Positive operators on three qubits: is AB + BA ≥ 0?

X, Y, Z are Pauli matrices, and a string is a product of them. Show that A and B are nonnegative, and decide whether AB + BA ≥ 0, as it would be for numbers.
  (a) A = 9 − 4X₁Z₂ + X₃ + 4X₁X₃; B = 3 − X₁Z₂ − X₂X₃ − Z₃
  (b) A = 4 − 2X₁Z₂ − X₃ + X₁X₃; B = 7 + 3X₁Z₂ + 3X₂X₃ + Z₃
  (c) A = 5 − X₁Z₂ + 2X₃ + 2X₁X₃; B = 4 + X₁Z₂ − X₂X₃ − Z₃
  (d) A = 7 + X₁Z₂ − 3X₃ + 3X₁X₃; B = 6 − X₁Z₂ + 2X₂X₃ − 3Z₃

Bounds are rounded outwards (lower ones down, upper ones up).

(a) A sum Σ aP of mutually anticommuting strings squares to Σ a², so it is at least −√(Σ a²). Splitting the terms into such groups,
  −4X₁Z₂ + X₃ + 4X₁X₃ ≥ −9 (term by term)
and A ≥ 0. Likewise
  −X₂X₃ − Z₃ ≥ −√(1 + 1) = −√2
  −X₁Z₂ ≥ −1
and B ≥ 2 − √2 ≥ 0.58. If A and B commuted, that would settle it. But AB − BA = 8iX₁Y₂X₃ + 2iY₃ + 8iX₁Y₃.

Anticommuting pairs drop out of the symmetric product: AB + BA = 62 + 8X₁Z₂Z₃ − 42X₁Z₂ − 2X₁Z₂X₃ − 2X₂ + 6X₃ − 8Z₂X₃ − 8X₁X₂ + 24X₁X₃ − 18X₂X₃ − 18Z₃. The question is whether M = AB + BA = 62 + 2H is nonnegative, where H = 4X₁Z₂Z₃ − 21X₁Z₂ − X₁Z₂X₃ − X₂ + 3X₃ − 4Z₂X₃ − 4X₁X₂ + 12X₁X₃ − 9X₂X₃ − 9Z₃.

Take these blocks side by side (unnormalized, with Z = 1 on ↑):
  |↑⟩ + |↓⟩ on site 1, with ⟨X₁⟩ = 1
  7|↑⟩ − |↓⟩ on site 2, with ⟨X₂⟩ = −7/25, ⟨Z₂⟩ = 24/25
  3|↑⟩ − 2|↓⟩ on site 3, with ⟨X₃⟩ = −12/13, ⟨Z₃⟩ = 5/13
A term's mean is the product of its parts' means in the blocks. This gives ⟨H⟩ = 4·(24/25)·(5/13) − 21·(24/25) − (24/25)·(−12/13) + 7/25 + 3·(−12/13) − 4·(24/25)·(−12/13) − 4·(−7/25) + 12·(−12/13) − 9·(−7/25)·(−12/13) − 9·(5/13) ≤ −32.4861. Then ⟨M⟩ ≤ 62 + 2·(−32.4861) = −2.9722, so the inequality is false. M's least eigenvalue (uncertified) is about −3.352.

(b) Grouping the terms,
  −2X₁Z₂ − X₃ + X₁X₃ ≥ −4 (term by term)
and A ≥ 0. Likewise
  3X₁Z₂ + 3X₂X₃ ≥ −√(9 + 9) = −3√2
  Z₃ ≥ −1
and B ≥ 6 − 3√2 ≥ 1.75. But AB − BA = −12iX₁Y₂X₃ + 2iY₃ − 2iX₁Y₃.

Now AB + BA = 44 − 4X₁Z₂Z₃ − 4X₁Z₂ − 6X₁Z₂X₃ − 6X₂ − 14X₃ + 6Z₂X₃ + 6X₁X₂ + 14X₁X₃ + 24X₂X₃ + 8Z₃. The question is whether M = AB + BA = 44 + 2H is nonnegative, where H = −2X₁Z₂Z₃ − 2X₁Z₂ − 3X₁Z₂X₃ − 3X₂ − 7X₃ + 3Z₂X₃ + 3X₁X₂ + 7X₁X₃ + 12X₂X₃ + 4Z₃.

Take these blocks side by side:
  |↑⟩ − |↓⟩ on site 1, with ⟨X₁⟩ = −1
  2|↑↑⟩ + 3|↑↓⟩ − 7|↓↑⟩ − 7|↓↓⟩ on sites 2 and 3, with ⟨X₂⟩ = ⟨X₂X₃⟩ = −70/111, ⟨Z₂⟩ = −85/111, ⟨X₃⟩ = 110/111, ⟨Z₃⟩ = ⟨Z₂Z₃⟩ = −5/111, ⟨Z₂X₃⟩ = −86/111
This gives ⟨H⟩ = −2·(−1)·(−5/111) − 2·(−1)·(−85/111) − 3·(−1)·(−86/111) − 3·(−70/111) − 7·(110/111) + 3·(−86/111) + 3·(−1)·(−70/111) + 7·(−1)·(110/111) + 12·(−70/111) + 4·(−5/111) = −892/37 ≤ −24.1081. Then ⟨M⟩ = 44 + 2·(−892/37) = −156/37 ≤ −4.2162, so the inequality is false. M's least eigenvalue is about −4.265.

(c) Grouping the terms,
  −X₁Z₂ + 2X₃ + 2X₁X₃ ≥ −5 (term by term)
and A ≥ 0. Likewise
  −X₂X₃ − Z₃ ≥ −√(1 + 1) = −√2
  X₁Z₂ ≥ −1
and B ≥ 3 − √2 ≥ 1.58. But AB − BA = 2iX₁Y₂X₃ + 4iY₃ + 4iX₁Y₃.

Now AB + BA = 38 + 2X₁Z₂Z₃ + 2X₁Z₂ + 4X₁Z₂X₃ − 4X₂ + 16X₃ + 4Z₂X₃ − 4X₁X₂ + 16X₁X₃ − 10X₂X₃ − 10Z₃. The question is whether M = AB + BA = 38 + 2H is nonnegative, where H = X₁Z₂Z₃ + X₁Z₂ + 2X₁Z₂X₃ − 2X₂ + 8X₃ + 2Z₂X₃ − 2X₁X₂ + 8X₁X₃ − 5X₂X₃ − 5Z₃.

Take these blocks side by side:
  5|↑↑⟩ − 4|↑↓⟩ + 5|↓↑⟩ − 4|↓↓⟩ on sites 1 and 3, with ⟨X₁⟩ = 1, ⟨X₃⟩ = ⟨X₁X₃⟩ = −40/41, ⟨Z₃⟩ = ⟨X₁Z₃⟩ = 9/41
  5|↑⟩ − |↓⟩ on site 2, with ⟨X₂⟩ = −5/13, ⟨Z₂⟩ = 12/13
This gives ⟨H⟩ = (9/41)·(12/13) + 12/13 + 2·(−40/41)·(12/13) − 2·(−5/13) + 8·(−40/41) + 2·(12/13)·(−40/41) − 2·(−5/13) + 8·(−40/41) − 5·(−5/13)·(−40/41) − 5·(9/41) ≤ −19.5215. Then ⟨M⟩ ≤ 38 + 2·(−19.5215) = −1.043, so the inequality is false. M's least eigenvalue is about −1.095.

(d) Grouping the terms,
  X₁Z₂ − 3X₃ + 3X₁X₃ ≥ −7 (term by term)
and A ≥ 0. Likewise
  2X₂X₃ − 3Z₃ ≥ −√(4 + 9) = −√13
  −X₁Z₂ ≥ −1
and B ≥ 5 − √13 ≥ 1.39. But AB − BA = 4iX₁Y₂X₃ − 18iY₃ + 18iX₁Y₃.

Now AB + BA = 82 − 6X₁Z₂Z₃ − 2X₁Z₂ + 6X₁Z₂X₃ − 12X₂ − 36X₃ − 6Z₂X₃ + 12X₁X₂ + 36X₁X₃ + 28X₂X₃ − 42Z₃. The question is whether M = AB + BA = 82 + 2H is nonnegative, where H = −3X₁Z₂Z₃ − X₁Z₂ + 3X₁Z₂X₃ − 6X₂ − 18X₃ − 3Z₂X₃ + 6X₁X₂ + 18X₁X₃ + 14X₂X₃ − 21Z₃.

Take the state:
  3|↑↑↑⟩ + 2|↑↑↓⟩ − 3|↓↑↑⟩ − 2|↓↑↓⟩ on sites 1, 2 and 3, with ⟨X₂⟩ = ⟨X₁X₂⟩ = ⟨X₂X₃⟩ = 0, ⟨X₃⟩ = ⟨Z₂X₃⟩ = 12/13, ⟨Z₃⟩ = 5/13, ⟨X₁Z₂⟩ = −1, ⟨X₁X₃⟩ = ⟨X₁Z₂X₃⟩ = −12/13, ⟨X₁Z₂Z₃⟩ = −5/13
This gives ⟨H⟩ = −3·(−5/13) + 1 + 3·(−12/13) − 18·(12/13) − 3·(12/13) + 18·(−12/13) − 21·(5/13) = −581/13 ≤ −44.6923. Then ⟨M⟩ = 82 + 2·(−581/13) = −96/13 ≤ −7.3846, so the inequality is false. M's least eigenvalue is about −8.207.